Ground-state bootstrap of a ring of quartic oscillators

On the whole of ℝ⁴, with ħ = 1, H = 0.5p_x² + 0.25p_y² + 0.5p_z² + 0.5p_w² + V and
  V = 0.5(x² + y² + z² + w²) + (x⁴ + y⁴ + z⁴ + w⁴) + 0.5[(x − w)⁴ + (y − z)⁴] + (x²y² + z²w²) + 0.25x.
Bound the ground energy E₀ on both sides.

Bounds, including derived ones, are rounded outwards (lower ones down, upper ones up). Widths, growth factors and percentages come from the printed numbers, and keep two significant digits.

Expanded, V = 1.5x⁴ − 2x³w + x²y² + 3x²w² − 2xw³ + 1.5y⁴ − 2y³z + 3y²z² − 2yz³ + 1.5z⁴ + z²w² + 1.5w⁴ + 0.5x² + 0.5y² + 0.5z² + 0.5w² + 0.25x. The ground state is invariant under (y, z) → (−y, −z). The partial derivatives of V are
  V_x = 6x³ − 6x²w + 2xy² + 6xw² − 2w³ + x + 0.25
  V_y = 2x²y + 6y³ − 6y²z + 6yz² − 2z³ + y
  V_z = −2y³ + 6y²z − 6yz² + 6z³ + 2zw² + z
  V_w = −2x³ + 6x²w − 6xw² + 2z²w + 6w³ + w
Stationarity, ⟨[H, O]⟩ = 0, gives
  O = xp_x: ⟨p_x²⟩ = 6⟨x⁴⟩ − 6⟨x³w⟩ + 2⟨x²y²⟩ + 6⟨x²w²⟩ − 2⟨xw³⟩ + ⟨x²⟩ + 0.25⟨x⟩
  O = yp_y: ⟨p_y²⟩ = 4⟨x²y²⟩ + 12⟨y⁴⟩ − 12⟨y³z⟩ + 12⟨y²z²⟩ − 4⟨yz³⟩ + 2⟨y²⟩
  O = zp_z: ⟨p_z²⟩ = −2⟨y³z⟩ + 6⟨y²z²⟩ − 6⟨yz³⟩ + 6⟨z⁴⟩ + 2⟨z²w²⟩ + ⟨z²⟩
  O = wp_w: ⟨p_w²⟩ = −2⟨x³w⟩ + 6⟨x²w²⟩ − 6⟨xw³⟩ + 2⟨z²w²⟩ + 6⟨w⁴⟩ + ⟨w²⟩
  O = p_x: 6⟨x³⟩ − 6⟨x²w⟩ + 2⟨xy²⟩ + 6⟨xw²⟩ − 2⟨w³⟩ + ⟨x⟩ + 0.25 = 0
  O = p_w: −2⟨x³⟩ + 6⟨x²w⟩ − 6⟨xw²⟩ + 2⟨z²w⟩ + 6⟨w³⟩ + ⟨w⟩ = 0
So E₀ = ⟨ε⟩, with ε = 4.5x⁴ − 6x³w + 3x²y² + 9x²w² − 6xw³ + 4.5y⁴ − 6y³z + 9y²z² − 6yz³ + 4.5z⁴ + 3z²w² + 4.5w⁴ + x² + y² + z² + w² + 0.375x.

Every state has ⟨O†O⟩ ≥ 0, and the ground state also has ⟨O†[H, O]⟩ ≥ 0, as O cannot lower its energy. For O = ∂_x + W, with a polynomial W, these are ⟨P⟩ ≥ 0 and ⟨N⟩ ≥ 0, where
  P = xV_x + W² − W_x, N = ½V_xx − 2WV_x + 0.5W_x² + 0.25W_y² + 0.5W_z² + 0.5W_w², and likewise in the other variables, with their own ⟨p²⟩ from above as the first term of P.

From below:
  O = ∂_x + 0.1 + 1.9x − 0.2w − 0.1x² + 0.1xw − 0.1w²: P₁ = 6.01x⁴ − 6.02x³w + 2x²y² + 6.03x²w² − 2.02xw³ + 0.01w⁴ − 0.38x³ + 0.42x²w − 0.42xw² + 0.04w³ + 4.59x² − 0.74xw + 0.02w² + 0.83x − 0.14w − 1.89
  O = ∂_y + 2.7y − 0.3z: P₂ = 4x²y² + 12y⁴ − 12y³z + 12y²z² − 4yz³ + 9.29y² − 1.62yz + 0.09z² − 2.7
  O = ∂_z − 0.3y + 1.9z: P₃ = −2y³z + 6y²z² − 6yz³ + 6z⁴ + 2z²w² + 0.09y² − 1.14yz + 4.61z² − 1.9
  O = ∂_w − 0.2x + 2w: P₄ = −2x³w + 6x²w² − 6xw³ + 2z²w² + 6w⁴ + 0.04x² − 0.8xw + 5w² − 2
  ε − 0.5P₁ − 0.25P₂ − 0.5P₃ − 0.5P₄ = 1.495x⁴ − 1.99x³w + x²y² + 2.985x²w² − 1.99xw³ + 1.5y⁴ − 2y³z + 3y²z² − 2yz³ + 1.5z⁴ + z²w² + 1.495w⁴ + 0.19x³ − 0.21x²w + 0.21xw² − 0.02w³ − 1.315x² + 0.77xw − 1.3675y² + 0.975yz − 1.3275z² − 1.51w² − 0.04x + 0.07w + 3.57
This is 2.74 plus a sum of squares, whose exact Gram matrix has size 9.
Hence E₀ ≥ 2.74.

From above:
  O = ∂_x + 3x − 0.2w: N₅ = −36x⁴ + 38.4x³w − 12x²y² − 38.4x²w² + 0.8xy²w + 14.4xw³ − 0.8w⁴ + 3x² − 5.6xw + y² + 3w² − 1.5x + 0.1w + 5.02
  O = ∂_y + 3.8y − 0.4z: N₆ = −15.2x²y² + 1.6x²yz − 45.6y⁴ + 50.4y³z − 50.4y²z² + 20yz³ − 1.6z⁴ + x² + 1.4y² − 5.2yz + 3z² + 4.19
  O = ∂_z − 0.4y + 2.9z: N₇ = −1.6y⁴ + 16.4y³z − 39.6y²z² + 39.6yz³ + 1.6yzw² − 34.8z⁴ − 11.6z²w² + 3y² − 5.2yz + 3.2z² + w² + 4.745
  O = ∂_w − 0.2x + 3w: N₈ = −0.8x⁴ + 14.4x³w − 38.4x²w² + 0.8xz²w + 38.4xw³ − 12z²w² − 36w⁴ + 3x² − 5.6xw + z² + 3w² + 5.02
  −ε − 0.17N₅ − 0.15N₆ − 0.2N₇ − 0.17N₈ + 0.03V_x + 0.01V_w = 1.756x⁴ − 2.976x³w + 1.32x²y² − 0.24x²yz + 4.056x²w² − 0.136xy²w − 0.136xz²w − 2.976xw³ + 2.66y⁴ − 4.84y³z + 6.48y²z² − 4.92yz³ − 0.32yzw² + 2.7z⁴ + 1.36z²w² + 1.756w⁴ + 0.16x³ − 0.12x²w + 0.06xy² + 0.12xw² + 0.02z²w − 2.17x² + 1.904xw − 1.98y² + 1.82yz − 2.26z² − 2.22w² − 0.09x − 0.007w − 3.2768
This is −4.5 plus a sum of squares, whose exact Gram matrix has size 9.
Hence E₀ ≤ 4.5.

Give weight 1 to x, y, z and w and weight 2 to each momentum. Both conditions, for all O up to a total weight, and stationarity, for products of two such O, form a semidefinite program in the moments. Its least and greatest ⟨H⟩ bound E₀, and its duals are checked exactly. The width between the bounds is relative to the zero-point energy, E₀ − min V ≈ 3.50.

constraints | free moments | lower | upper | width | seconds
⟨V⟩ with position moments only | 37 | −0.0278 | none | — | 0.03
weight 2, without ⟨O†[H, O]⟩ ≥ 0 | 33 | 2.93 | none | — | 0.06
weight 2 (19 operators) | 53 | 2.93 | 4.29 | 0.39 | 0.1
weight 3 (55 operators) | 205 | 3.4693 | 3.524 | 0.016 | 4

Trial states give E₀ ≤ 3.557 (Hartree product) and E₀ ≤ 3.4729 (15 oscillator states a variable). The bootstrap's upper bound passes the first at weight 3.

With constraints left out at weight 3, each bound's distance from the opposite end of the best interval, [3.4693, 3.4729], grows by the factor in brackets:

restriction | lower | upper
momenta appear in no product | 3.460 (×3.6) | 4.23 (×14)
no O above weight 2 mixes three variables | 3.4693 (×1.0) | 3.524 (×1.0)
⟨O†O⟩ only without momenta | 1.61 (×520) | 4.25 (×14)
no O of weight 3 acts on x | 3.32 (×42) | 3.79 (×5.9)
no O of weight 3 acts on w | 3.32 (×42) | 3.78 (×5.7)

The same constraints bound other means. The further columns are uncertified.

mean of | certified at weight 3 | a loose optimum at weight 2, without ⟨O†[H, O]⟩ ≥ 0 | Hartree product state
x | [−0.056, −0.044] | −0.040 | −0.050
w | [−0.023, −0.011] | −0.015 | −0.019
x² | [0.2160, 0.2230] | 0.26 | 0.21
y² | [0.1617, 0.1665] | 0.19 | 0.15
z² | [0.2140, 0.2211] | 0.26 | 0.21
w² | [0.2124, 0.2193] | 0.26 | 0.20
x²y² | [0.0339, 0.0392] | 0.0064 | 0.032
z²w² | [0.0441, 0.0513] | 0.0024 | 0.042
y²w² | [0.0342, 0.0407] | 0.10 | 0.032

O = y + 0.25z + 0.01xy has zero mean, ⟨O[H, O]⟩ ≤ 0.2811 and ⟨O²⟩ ≥ 0.1906, so E₁ − E₀ ≤ 1.475 (diagonalization gives 1.442). A Gaussian with variances 0.2, 0.15, 0.2 and 0.2, centred at (−0.05, 0, 0, −0.02), gives E₀ ≤ 3.582, above the best upper bound by 3.1% of the zero-point energy. The harmonic approximation min V + ½Σω, with min V ≈ −0.028 and ω ≈ 0.74, 1.00, 1.07, 1.34, gives 2.047, which is provably too low.